Moment hierarchy for the transverse-field Ising ferromagnet on a bond-depleted kagome lattice, J = (−1, −0.4, −0.5, −1), h = 2

Spins 1/2 with Pauli matrices X, Y, Z sit on an infinite kagome lattice with 2/9 of its bonds removed. Its 2D cell has nine sites (A1, A2, B, C1 to C4, D1, D2), and D2(−1,0) is D2 shifted by (−1,0) cells. Each cell's 14 bonds form four symmetry classes:
class 1, J₁ = −1: A1–D1, A1–D2, A2–D1, A2–D2(−1,0) (making chains)
class 2, J₂ = −0.4: B–C1, B–C2, B–C3, B–C4 (making four-arm stars)
class 3, J₃ = −0.5: A1–C1, A1–C4(1,−1), A2–C2(0,−1), A2–C3 (making three-site paths)
class 4, J₄ = −1: C1–C2, C3–C4 (making dimers)
H = Σ J ZᵢZⱼ − h Σ Xᵢ counts each bond once, with h = 2. Bound the ground-state energy per site, e.

Bounds and proved ranges are rounded outwards (lower ends down, upper ends up). Gaps and percentages come from the printed numbers.

Let z₁, z₂, z₃, z₄ be the means of ⟨ZZ⟩ over each class and x(A), x(B), x(C), x(D) those of ⟨X⟩ over each letter's sites. Then e = −(4/9)z₁ − (8/45)z₂ − (2/9)z₃ − (2/9)z₄ − (4/9)x(A) − (2/9)x(B) − (8/9)x(C) − (4/9)x(D). Squares give a first bound. Products are symmetrized, so that anticommuting strings cancel, and a string outside H is bounded by ±1.
Call A1 site 0 and D1, D2, C1, C4(1,−1) sites 1 to 4, with T₁ = Z₀Z₁+Z₀Z₂, T₂ = Z₀Z₃+Z₀Z₄ and T₃ = X₀. For V = −1.14 + 0.23 T₁ + 0.04 T₂ + T₃,
  0 ≤ V² = 1.2996 − 0.5244 T₁ − 0.0912 T₂ − 2.28 T₃ + 0.0529 T₁² + 0.0184 T₁T₂ + 0.46 T₁T₃ + 0.0016 T₂² + 0.08 T₂T₃ + T₃².
On average T₁ = 2z₁, T₂ = 2z₃, T₃ = x(A), T₁² ≤ 4, T₁T₂ ≤ 4, T₁T₃ = 0, T₂² ≤ 4, T₂T₃ = 0 and T₃² = 1, so −1.0488 z₁ − 0.1824 z₃ − 2.28 x(A) ≥ −2.5912.
Call B site 0 and C1, C2, C3, C4 sites 1 to 4, with T₁ = Z₀Z₁+Z₀Z₂+Z₀Z₃+Z₀Z₄ and T₂ = X₀. For V = −1.07 + 0.1 T₁ + T₂,
  0 ≤ V² = 1.1449 − 0.214 T₁ − 2.14 T₂ + 0.01 T₁² + 0.2 T₁T₂ + T₂².
On average T₁ = 4z₂, T₂ = x(B), T₁² ≤ 12 + 4z₄, T₁T₂ = 0 and T₂² = 1, so −0.856 z₂ + 0.04 z₄ − 2.14 x(B) ≥ −2.2649.
Call C1 site 0 and B, A1, C2 sites 1 to 3, with T₁ = Z₀Z₁, T₂ = Z₀Z₂, T₃ = Z₀Z₃ and T₄ = X₀. For V = −1.14 + 0.15 T₁ + 0.21 T₂ + 0.26 T₃ + T₄,
  0 ≤ V² = 1.2996 − 0.342 T₁ − 0.4788 T₂ − 0.5928 T₃ − 2.28 T₄ + 0.0225 T₁² + 0.063 T₁T₂ + 0.078 T₁T₃ + 0.3 T₁T₄ + 0.0441 T₂² + 0.1092 T₂T₃ + 0.42 T₂T₄ + 0.0676 T₃² + 0.52 T₃T₄ + T₄².
On average T₁ = z₂, T₂ = z₃, T₃ = z₄, T₄ = x(C), T₁² = 1, T₁T₂ ≤ 1, T₁T₃ = z₂, T₁T₄ = 0, T₂² = 1, T₂T₃ ≤ 1, T₂T₄ = 0, T₃² = 1, T₃T₄ = 0 and T₄² = 1, so −0.264 z₂ − 0.4788 z₃ − 0.5928 z₄ − 2.28 x(C) ≥ −2.606.
Call D1 site 0 and A1, A2 sites 1 to 2, with T₁ = Z₀Z₁+Z₀Z₂ and T₂ = X₀. For V = −1.14 + 0.27 T₁ + T₂,
  0 ≤ V² = 1.2996 − 0.6156 T₁ − 2.28 T₂ + 0.0729 T₁² + 0.54 T₁T₂ + T₂².
On average T₁ = 2z₁, T₂ = x(D), T₁² ≤ 4, T₁T₂ = 0 and T₂² = 1, so −1.2312 z₁ − 2.28 x(D) ≥ −2.5912.
Multiplying by 0.1949, 0.09019, 0.381 and 0.1949 and adding gives e ≥ −2.20721 + R, with the remainder R = −0.00008 z₁ + 0.000009 z₂ − 0.00425 z₃ + 0.00003 z₄ − 0.00008 x(A) − 0.02922 x(B) − 0.02021 x(C) − 0.00008 x(D) (rounded away from zero). Since z₁ ≤ 1, z₂ ≥ −1, z₃ ≤ 1, z₄ ≥ −1, x(A) ≤ 1, x(B) ≤ 1, x(C) ≤ 1 and x(D) ≤ 1, R ≥ −0.05396. So e ≥ −2.2612.

Any state bounds e from above. These repeat a unit along the given cell vectors, perhaps with commuting or disjoint gates on top, so that interval arithmetic can evaluate them on the infinite lattice.
optimized unit | repeated by | e ≤
nine unentangled spins | (1,0) (0,1) | −2.0119
nine spins with 14 commuting gates exp(−iθSᶻSᶻ), one a bond, in local axes | (1,0) (0,1) | −2.1040
one 13-site and one 5-site cluster | (1,1) (1,−1) | −2.0929
one 13-site and one 5-site cluster joined by two 4-site gates | (1,1) (1,−1) | −2.1029

The matrix ⟨P†Q⟩ over any list of operators is positive semidefinite in every state. A ground state averaged over symmetries keeps its energy, so entries can be equated under translations and 4 point operations, and many vanish or coincide by spin symmetries and time reversal. Optimizing over the remaining entries, or moments, is a semidefinite program, whose dual certificate is verified in interval arithmetic. Lists are centred on A1, B, C1 and D1, with 1 included, and reach is the sum of an operator's sites' distances from the centre, in bonds. For example, with A1, D1, C1, D2 as sites 0 to 3, the matrix's real part includes
P \ Q | Z₀ | Z₁ | Z₂ | Z₃ | iY₀
Z₀ | 1 | z₁ | z₃ | z₁ | x(A)
Z₁ | z₁ | 1 | ⟨Z₁Z₂⟩ | ⟨Z₁Z₃⟩ | 0
Z₂ | z₃ | ⟨Z₁Z₂⟩ | 1 | ⟨Z₂Z₃⟩ | 0
Z₃ | z₁ | ⟨Z₁Z₃⟩ | ⟨Z₂Z₃⟩ | 1 | 0
iY₀ | x(A) | 0 | 0 | 0 | 1

rung | operators added (how many at each centre) | moments | e ≥ | relative gap to −2.1040 | seconds
1 | X, Y, Z to reach 1 (15+15+12+9); H's own bond strings to reach 1 (4+4+3+2) | 58 | −2.1485 | 2.1% | <0.1
2 | X, Y, Z to reach 2 (33+27+30+27); H's own bond strings to reach 2 (4+6+4+2) | 174 | −2.1219 | 0.85% | <0.1
3 | other Pauli strings on bonds to reach 2 (32+48+32+16) | 442 | −2.1172 | 0.63% | 0.2
4 | products of spins two steps apart to reach 2 (108+72+72+63) | 1364 | −2.1164 | 0.59% | 1
5 | X, Y, Z to reach 4 (105+93+90+90); H's own bond strings to reach 4 (12+10+11+8); products of spins two steps apart to reach 3 (108+108+99+63) | 4373 | −2.1125 | 0.40% | 24
Three-spin products live on connected triples.

Starting from rung 4's −2.1164, each group of operators is either dropped or extended by one shell, and the extensions' gains were used to choose rung 5:
operators | e ≥ if dropped | next reach (how many) | moments | e ≥ if extended
X, Y, Z | −2.1169 | 3 (63+57+54+54) | 2291 | −2.1131
H's own bond strings | −2.1164 | 3 (10+10+10+8) | 1581 | −2.1164
other Pauli strings on bonds | −2.1174 | 3 (80+80+80+64) | 2840 | −2.1161
products of spins two steps apart | −2.1172 | 3 (108+108+99+63) | 1707 | −2.1163
three-spin products | absent | 2 (162+162+81+27) | 1421 | −2.1163
Dropping other Pauli strings on bonds costs most, 0.001 or 8.1% of that rung's gap. Of the extensions that were run, that of X, Y, Z gains most, 0.0033 or 27% of that rung's gap.

Rung 5 raises the −2.2612 worked out above to −2.1125, with a separate certificate that isn't printed. So −2.1125 ≤ e ≤ −2.1040, which is 0.0921 to 0.1006 below the unentangled state's −2.0119. Quantum Monte Carlo on 900 sites at temperature 1/10 gives an uncertified −2.1121 ± 0.0005. Minimizing and maximizing a mean under rung 4 and e ≤ −2.1040 bounds it too.
symmetry-averaged mean | rung 5, uncertified | best trial state | proved range
z₁ | 0.270 | 0.220 | 0.157 to 0.443
z₂ | 0.148 | 0.133 | 0.008 to 0.309
z₃ | 0.146 | 0.108 | not run
z₄ | 0.267 | 0.252 | not run
x(A) | 0.912 | 0.936 | not run
x(B) | 0.966 | 0.971 | not run
x(C) | 0.947 | 0.955 | not run
x(D) | 0.928 | 0.948 | 0.817 to 0.976
ZZ on A1–A2 (2 steps) | 0.116 | not run | −0.048 to 0.403
ZZ on A1–B (2 steps) | 0.043 | not run | −0.107 to 0.259
ZZ on A1–C3 (3 steps) | 0.039 | not run | −0.106 to 0.263
ZZ on A1–C2(0,−1) (3 steps) | 0.034 | not run | not run
ZZ on A1–C1(0,−1) (4 steps) | 0.024 | not run | not run

At other values of h, rung 4 and a state with commuting gates, its repeating unit and angles chosen afresh for each row, give these bounds, beside some of the rung's uncertified means:
h | e ≥ | e ≤ | relative gap | x(A) | x(B) | x(C) | x(D) | ZZ on A1–A2
0.5 | −1.1286 | −1.1281 | 0.044% | 0.18 | 0.31 | 0.27 | 0.25 | 0.97
1 | −1.3247 | −1.3171 | 0.58% | 0.43 | 0.65 | 0.58 | 0.52 | 0.81
1.5 | −1.6719 | −1.6455 | 1.6% | 0.76 | 0.90 | 0.85 | 0.80 | 0.41
2.5 | −2.5898 | −2.5841 | 0.22% | 0.94 | 0.98 | 0.97 | 0.95 | 0.10
3 | −3.0736 | −3.0705 | 0.10% | 0.96 | 0.99 | 0.98 | 0.97 | 0.06
4 | −4.0544 | −4.0531 | 0.032% | 0.98 | 0.99 | 0.99 | 0.98 | 0.03